A correlation in the Ising model with couplings of both signs on the Shastry–Sutherland lattice with two types of bond

The infinite Shastry–Sutherland lattice has sites A, B, C and D in each cell (x,y). With a bare letter meaning cell 0, the bonds of type 1 are the translates of A–B, A–B(−1,0), A–C, A–C(0,−1), A–D(−1,−1), B–D, B–D(0,−1), C–D and C–D(−1,0); those of type 2 are the translates of B–C. Each site has a spin + or −, and δᵢⱼ is 1 for equal spins and 0 otherwise. The Boltzmann weight has a factor (4/3)^δᵢⱼ for each bond of type 1 and (1/3)^δᵢⱼ for each bond of type 2. Up to a shift of the energy's zero, that is H = −ΣJσᵢσⱼ with βJ₁ = 0.144 and βJ₂ = −0.549. Bound ⟨δᵢⱼ⟩ on sites B and D(0,−1), averaged over the lattice's symmetries, in any periodic Gibbs state.

Bounds are rounded outwards (lower ones down, upper ones up), and the gaps between them come from the printed numbers.

Averaging over lattice symmetries and reversing all spins keeps a state Gibbs. In a Gibbs state any finite set of free sites has Boltzmann probabilities given its boundary (the Dobrushin–Lanford–Ruelle equations), but the boundary's distribution is unknown. So any quantity's average lies between its least and greatest conditional mean, and terms that average to zero by symmetry may be added to it first. The tables give these conditional means, with one boundary state for each distinct row of means, and in each ⟨X⟩ is the wanted average.

Let site 0 = A be free, with the boundary 1 = B, 2 = B(−1,0), 3 = C, 4 = C(0,−1), 5 = D(−1,−1). Take X = (δ₀₂ + δ₀₄)/2 and Y = (δ₂₅ + δ₄₅)/2. By symmetry ⟨X⟩ = ⟨Y⟩.
boundary | odds +:− | X | Y | X + (1/6)(X − Y) | X + (2/17)(X − Y)
+++++ | 1024:243 | 0.8082 | 1 | 0.776 | 0.786
++++− | 64:27 | 64/91 | 0 | 0.821 | 1216/1547
+++−+ | 64:27 | 1/2 | 1/2 | 1/2 | 0.500
++−++ | 64:27 | 64/91 | 1 | 0.654 | 0.668
++−+− | 4:3 | 4/7 | 0 | 0.667 | 0.639
+−+−+ | 4:3 | 3/7 | 0 | 1/2 | 0.479
+−+−− | 3:4 | 4/7 | 1 | 1/2 | 0.521
X + (1/6)(X − Y) is least at +++−+, +−+−+ and +−+−−, so ⟨X⟩ ≥ 1/2. X + (2/17)(X − Y) is greatest at ++++−, so ⟨X⟩ ≤ 1216/1547.

Let sites 0 = B(−1,0) and 1 = A be free, with the boundary 2 = A(−1,0), 3 = D(−1,0), 4 = D(−1,−1), 5 = C(−1,0), 6 = B, 7 = C, 8 = C(0,−1). Take X = δ₀₁, Y = δ₀₅, V = δ₆₇ and W = δ₄₈. By symmetry ⟨Y⟩ = ⟨V⟩ and ⟨X⟩ = ⟨W⟩.
boundary | odds ++:+−:−+:−− | X | Y | V | W | X − (1/13)(Y − V) − (1/16)(X − W) | X + (2/23)(Y − V) + (2/25)(X − W)
+++++++ | 16384:3888:15552:6561 | 0.541 | 0.478 | 1 | 1 | 0.610 | 0.459
++++++− | 1024:432:972:729 | 0.555 | 208/451 | 1 | 0 | 0.562 | 0.553
+++++−+ | 1024:432:972:729 | 0.5553 | 208/451 | 0 | 1 | 0.548 | 0.560
+++++−− | 256:192:243:324 | 4/7 | 64/145 | 0 | 0 | 0.50176 | 0.6555
++++−−+ | 256:192:243:324 | 4/7 | 64/145 | 1 | 1 | 0.641 | 0.489
++++−−− | 768:1024:729:1728 | 0.587 | 256/607 | 1 | 0 | 0.595 | 0.584
+++−+++ | 16384:3888:1728:729 | 0.7529 | 0.1081 | 1 | 1 | 0.837 | 0.6556
+++−++− | 1024:432:108:81 | 221/329 | 27/235 | 1 | 0 | 0.698 | 0.649
+++−+−+ | 1024:432:108:81 | 221/329 | 27/235 | 0 | 1 | 0.683 | 0.655
+++−+−− | 256:192:27:36 | 4/7 | 9/73 | 0 | 0 | 0.526 | 0.628
+++−−−+ | 256:192:27:36 | 4/7 | 9/73 | 1 | 1 | 0.666 | 0.461
+++−−−− | 768:1024:81:192 | 192/413 | 39/295 | 1 | 0 | 0.503 | 0.427
++−++++ | 64:27:108:81 | 29/56 | 13/40 | 1 | 0 | 0.537 | 0.501
++−+++− | 16:12:27:36 | 4/7 | 4/13 | 1 | 1 | 0.651 | 0.477
++−++−+ | 16:12:27:36 | 4/7 | 4/13 | 0 | 0 | 0.512 | 0.644
++−++−− | 48:64:81:192 | 48/77 | 16/55 | 0 | 1 | 0.625 | 0.619
++−+−−+ | 48:64:81:192 | 48/77 | 16/55 | 1 | 0 | 0.639 | 0.612
++−+−−− | 432:1024:729:3072 | 0.667 | 208/751 | 1 | 1 | 0.743 | 0.577
++−−+++ | 64:27:12:9 | 73/112 | 3/16 | 1 | 0 | 0.674 | 0.633
++−−++− | 16:12:3:4 | 4/7 | 1/5 | 1 | 1 | 0.660 | 0.468
++−−+−+ | 16:12:3:4 | 4/7 | 1/5 | 0 | 0 | 0.520 | 0.635
++−−+−− | 144:192:27:64 | 208/427 | 13/61 | 0 | 1 | 0.503 | 0.465
++−−−−+ | 144:192:27:64 | 208/427 | 13/61 | 1 | 0 | 0.517 | 0.458
++−−−−− | 1296:3072:243:1024 | 0.4117 | 181/805 | 1 | 1 | 0.508 | 0.297
+−+++++ | 1024:243:1728:729 | 0.471 | 181/532 | 1 | 1 | 0.555 | 0.371
+−+++−+ | 64:27:108:81 | 29/56 | 13/40 | 0 | 1 | 0.523 | 0.508
+−+−+++ | 1024:243:192:81 | 221/308 | 39/220 | 1 | 1 | 0.798 | 0.623
+−+−+−+ | 64:27:12:9 | 73/112 | 3/16 | 0 | 1 | 0.659 | 0.640
X − (1/13)(Y − V) − (1/16)(X − W) is least at +++++−−, so ⟨X⟩ ≥ 0.5017. X + (2/23)(Y − V) + (2/25)(X − W) is greatest at +++−+++, so ⟨X⟩ ≤ 0.6556.

Using every such identity gives a linear program for the boundary states' probabilities. Each row below adds one set of free sites, which replaces any that it contains. Gaps are relative to |⟨δᵢⱼ⟩ − 1/2|, the distance from random states, which is 0.0835 at the last row's midpoint.
region added | unknowns | ⟨δᵢⱼ⟩ ≥ | ⟨δᵢⱼ⟩ ≤ | gap | time
each single site | 20 | 0.500 | 0.694 | 232% | 0.02 s
D(−1,−1), A | 24 | 0.500 | 0.692 | 230% | 0.01 s
B, C | 28 | 0.500 | 0.626 | 151% | 0.01 s
B(−1,0), A | 92 | 0.541 | 0.622 | 97% | 0.04 s
D(−1,−1), B(−1,0), A | 86 | 0.542 | 0.621 | 95% | 0.02 s
B(−1,0), C(−1,0), A | 200 | 0.568 | 0.598 | 36% | 0.07 s
B(−1,0), D(−1,0), A, C | 272 | 0.572 | 0.595 | 28% | 0.1 s
B(−1,0), D(−1,0), A, C, A(0,1) | 384 | 0.573 | 0.593 | 24% | 0.4 s
D(−1,−1), B(−1,0), D(−1,0), A, C, A(0,1) | 400 | 0.574 | 0.593 | 23% | 0.3 s
B(−1,0), D(−1,0), A, C, D, A(0,1), B(0,1) | 672 | 0.575 | 0.592 | 20% | 2 s

In row 8, the range is [0.497, 0.673] from one region and its own symmetries alone, the same with identities between single sites and [0.572, 0.594] with those between pairs. The largest shifts, in total variation, that each neighbour alone can cause in a site's distribution sum to as much as 4×0.141 + 1/2 ≈ 1.06, so Dobrushin's criterion does not apply. With the weight (4/3)^(δᵢⱼ) changed to w^(δᵢⱼ), row 8 gives [0.524, 0.526] at w = 11/10, [0.546, 0.554] at w = 6/5, [0.631, 0.691] at w = 5/3 and [0.736, 0.880] at w = 5/2.